Quenched free energy of a disordered three-state Potts chain in fields

Each site of an infinite chain has one of three colours. A step adds a site, with weight u, v or w for its colour, times x if it repeats the last one. Steps are independently of type A with (v, w) = (4, 1) or B with (v, w) = (1, 4), with probabilities 2/3 and 1/3, and x = 3 and u = 1 throughout. Bound γ = lim ⟨ln Z⟩/N = −βf per step.

Bounds are rounded outwards (lower ones down, upper ones up), as are the least and greatest ratios below. Gaps come from the printed numbers.

The state is the last colour. From the old state (row) to the new (column), the transfer matrices are A = [3 4 1; 1 12 1; 1 4 3] and B = [3 1 4; 1 3 4; 1 1 12].

By Jensen, averaging Z itself bounds γ from above: (2/3)A + (1/3)B = [3 3 2; 1 9 2; 1 3 6] has the characteristic polynomial λ³ − 18λ² + 88λ − 120 and top eigenvalue 10.9817, so γ ≤ 2.3963. Multiplying each type's matrix by some c > 0 only adds ⟨ln c⟩ to γ, but can improve this annealed bound (Morita). Annealing shifts the types' frequencies to 0.742 and 0.258, and c = (4, 5) counters that. It gives [39 37 28; 13 111 28; 13 37 84]/3, with eigenvalue 46.8657, and subtracting (2/3) ln 4 + (1/3) ln 5 leaves γ ≤ 2.3867. Such weights on runs of 2, 3 and 4 steps give 2.37780, 2.37699 and 2.376891. From below, ln Z is convex in the entries' logarithms, so each entry may be replaced by its geometric mean: [3 2.5198 1.5874; 1 7.5595 1.5874; 1 2.5198 4.7622] has eigenvalue 9.2388, and γ ≥ 2.2234.

End the product of matrices with the column e = (1, 2, 1), which doesn't change γ. A step M after the k steps W multiplies Z by a weighted mean of the ratios of WMe's components to We's, whatever came earlier. So the mean logarithms of the least and greatest ratio bound γ.
k = 0: Ae = (12, 26, 12): 12 to 13; Be = (9, 11, 15): 11/2 to 15. So (2/3) ln 12 + (1/3) ln(11/2) ≤ γ ≤ (2/3) ln 13 + (1/3) ln 15, or 2.224 ≤ γ ≤ 2.613.
k = 1: AAe = (152, 336, 152): 38/3 to 168/13; ABe = (86, 156, 98): 6 to 49/6; BAe = (110, 138, 182): 182/15 to 138/11; BBe = (98, 102, 200): 102/11 to 40/3. So (4/9) ln(38/3) + (2/9) ln 6 + (2/9) ln(182/15) + (1/9) ln(102/11) ≤ γ ≤ (4/9) ln(168/13) + (2/9) ln(49/6) + (2/9) ln(138/11) + (1/9) ln(40/3), or 2.328 ≤ γ ≤ 2.454.
k = 2: AAAe = (1952, 4336, 1952): 244/19 to 271/21; AABe = (980, 2056, 1004): 257/42 to 251/38; ABAe = (1064, 1948, 1208): 604/49 to 487/39; ABBe = (902, 1522, 1106): 761/78 to 79/7; BAAe = (1400, 1768, 2312): 1156/91 to 884/69; BABe = (806, 946, 1418): 473/69 to 709/91; BBAe = (1196, 1252, 2432): 304/25 to 626/51; BBBe = (1196, 1204, 2600): 602/51 to 13. So 2.361 ≤ γ ≤ 2.402.
k = 3: AAAAe = (25152, 55936, 25152): 786/61 to 12.901; AAABe = (12168, 26656, 12216): 6.147 to 6.259; AABAe = (12192, 25648, 12480): 12.430 to 12.475; AABBe = (9900, 20272, 10308): 9.859 to 10.267; ABAAe = (13584, 24928, 15408): 12.754 to 12.797; ABABe = (7620, 13576, 8844): 6.969 to 7.322; ABBAe = (11028, 18652, 13500): 12.206 to 12.255; ABBBe = (11004, 18244, 13812): 11.986 to 12.489; BAAAe = (18000, 22768, 29712): 12.851 to 12.878; BAABe = (9012, 11164, 15084): 6.314 to 6.525; BABAe = (9972, 11740, 17508): 12.346 to 12.411; BABBe = (8652, 9892, 15696): 10.456 to 11.070; BBAAe = (15216, 15952, 30912): 483/38 to 12.742; BBABe = (9036, 9316, 18768): 7.440 to 7.718; BBBAe = (14568, 14680, 31632): 12.166 to 12.193; BBBBe = (15192, 15208, 33600): 12.631 to 168/13. The unrounded ratios give 2.371 ≤ γ ≤ 2.385.

Gaps are relative to the plain annealed bound's excess over the last row's midpoint, 0.0194.
k | sequences | γ ≥ | γ ≤ | gap | time
3 | 16 | 2.371 | 2.385 | 72% | <0.01 s
4 | 32 | 2.3752 | 2.3795 | 22% | <0.01 s
5 | 64 | 2.3763 | 2.3778 | 7.7% | <0.01 s
6 | 128 | 2.37670 | 2.37716 | 2.4% | <0.01 s
7 | 256 | 2.37682 | 2.37697 | 0.77% | <0.01 s
8 | 512 | 2.376860 | 2.376908 | 0.25% | <0.01 s
10 | 2,048 | 2.3768768 | 2.3768819 | 0.026% | 0.01 s
12 | 8,192 | 2.37687856 | 2.37687910 | 0.0028% | 0.05 s

The periodic chain ABA = [98 408 150; 150 776 246; 102 456 194] grows at 2.3066 per step, below γ. Long pure stretches, with eigenvalues 8 + 2√6 and 8 + 2√6, give 2.5571, above γ.